Enclosing the natural occupation numbers of Be₂⁺

Be₂⁺ has a bond of 2.22 Å along z. Ĥ is the Coulomb Hamiltonian of 3 electrons in all 26 cc-pVDZ orbitals outside a frozen core of 4 electrons, where Hartree–Fock (ROHF) fills 2σg² 2σu¹. Its rounded integrals define a finite-basis problem, not the continuum one. Energies are in mEh, with totals counted from E(ROHF) = −28.904 Eh. The lowest spin-averaged Fock levels are 2σg −632, 2σu −342, 3σg −180, 1πu −179, 1πg −81 and 3σu 11. Percentages are uncertified weights of vectors in excitations i → a of the ROHF determinant (only the largest are listed).

ψ is the lowest of 814 ²B₁u states (in D₂h), and n₁ ≥ … ≥ n₂₆ are the eigenvalues of its spin-summed one-electron density matrix. Given sharp floors L under its energy and β under the next level, bound them from the energies E and occupations of trial states φ: full configuration interaction of N electrons in n frontier orbitals, CAS(N,n). Bounds are rounded outwards. Widths are taken from the printed bounds; other table entries, intermediate steps and diagnostics use unrounded values.

As an exception, sums of occupations come from their rounded bounds. The margin (±) from Weyl's inequality is rounded up.

The second ²B₁u level (78% 2σg → 3σg), rounded down, is β = 150. A verified Cholesky factorization of Ĥ − β plus a rank-one term proves that only ψ lies below it (this step needs the whole matrix, and is not timed below). A converged Temple bound gives L ≈ −58.787. By Eckart, the angle between φ and ψ has sin²θ ≤ (E − L)/(β − L). Half of any orbital's occupation is a probability, sin²α, and no measurement separates two states by more than their angle, so α moves by at most θ. By min–max this holds for each n_k.

CAS(3,23) lies 1.5826 above L, so θ ≤ arcsin √(1.5826/208.787) ≈ 0.08718. Its n₃ = 0.0647 has α = 0.1809, so ψ's lies between 2 sin²(0.1809 − θ) and 2 sin²(0.1809 + θ), in [0.017, 0.141]. Its n₁ = 1.8576 has α = 1.3007, so ψ's lies between 2 sin²(1.3007 − θ) and 2 sin²(1.3007 + θ), in [1.755, 1.934]. Weyl's inequality with the trace distance gives only n₃ = 0.0647 ± 0.175, which does not even prove it positive. The last column divides by the uncertified true n₃ = 0.0642.
φ | dimension | ms to find φ | E − L | θ ≤ | true θ (uncertified) | n₁ of φ | of ψ | n₃ of φ | of ψ | width/n₃
ROHF | 1 | <0.1 | 58.8 | 0.560 | 0.32 | 2 | [1.436, 2] | 0 | [0, 0.564] | 8.8
CAS(3,5) | 6 | 0.3 | 34.1 | 0.416 | 0.21 | 1.9138 | [1.315, 2] | 0.0592 | [0, 0.617] | 9.6
CAS(3,9) | 40 | 0.4 | 24.1 | 0.347 | 0.17 | 1.8976 | [1.408, 2] | 0.0596 | [0, 0.494] | 7.7
CAS(3,14) | 130 | 2 | 10.3 | 0.224 | 0.11 | 1.8625 | [1.558, 1.997] | 0.0673 | [0, 0.316] | 4.9
CAS(3,18) | 284 | 8 | 7.14 | 0.186 | 0.084 | 1.8646 | [1.622, 1.989] | 0.0636 | [0, 0.256] | 4.0
CAS(3,23) | 566 | 37 | 1.58 | 0.0872 | 0.034 | 1.8576 | [1.755, 1.934] | 0.0647 | [0.017, 0.141] | 1.9

With CAS(3,23)'s θ ≤ 0.0872, the largest occupations are:
occupation | φ's natural orbital | in φ | α | in ψ
n₁ | 100% 2σg | 1.8576 | 1.3007 | [1.755, 1.934]
n₂ | 100% 2σu | 0.9795 | 0.7751 | [0.806, 1.154]
n₃ | 88% 3σg | 0.0647 | 0.1809 | [0.017, 0.141]
n₄, n₅ | 81% 1πu | 0.0339 | 0.1305 | [0.003, 0.094]
n₆, n₇ | 78% 1πg | 0.0096 | 0.0694 | [0, 0.049]
n₈ | 47% 3σu | 0.0061 | 0.0552 | [0, 0.041]
n₉ | 79% 4σg | 0.0031 | 0.0392 | [0, 0.032]
n₁₀, n₁₁ | 90% 3πu | 0.0004 | 0.0137 | [0, 0.021]
n₁₂ | 56% 6σg | 0.0003 | 0.0118 | [0, 0.020]
n₁₃, n₁₄ | 100% 1δg | 0.0002 | 0.0096 | [0, 0.019]
n₁₅ | 79% 4σu | 0.0002 | 0.0091 | [0, 0.019]

The weak occupations, from n₃ on and including those not shown, add up to [0.02, 0.81], while 3 less the others gives [0.00, 0.44]. Between 0.02 and 1.98, a common rule for choosing active orbitals, lie n₁ to n₂, and 10 others remain undecided. Lowering L by 0.1 would widen n₃ to [0.016, 0.144], by 1 to [0.009, 0.166] and by 10 to [0, 0.323].

Varying Be–Be, with new orbitals, CAS(3,23) gives:
Be–Be | E − L | β − L | θ ≤ | n₁ of φ | of ψ | n₃ of φ | of ψ
1.90 Å | 1.69 | 225 | 0.0868 | 1.8620 (2σg) | [1.761, 1.937] | 0.0521 (3σg) | [0.011, 0.122]
2.22 Å | 1.58 | 209 | 0.0872 | 1.8576 (2σg) | [1.755, 1.934] | 0.0647 (3σg) | [0.017, 0.141]
2.60 Å | 1.30 | 195 | 0.0817 | 1.8492 (2σg) | [1.751, 1.924] | 0.0764 (3σg) | [0.026, 0.152]
3.00 Å | 1.04 | 179 | 0.0764 | 1.8432 (2σg) | [1.751, 1.916] | 0.0810 (3σg) | [0.031, 0.152]
3.60 Å | 0.731 | 144 | 0.0712 | 1.8415 (2σg) | [1.756, 1.910] | 0.0743 (3σg) | [0.029, 0.138]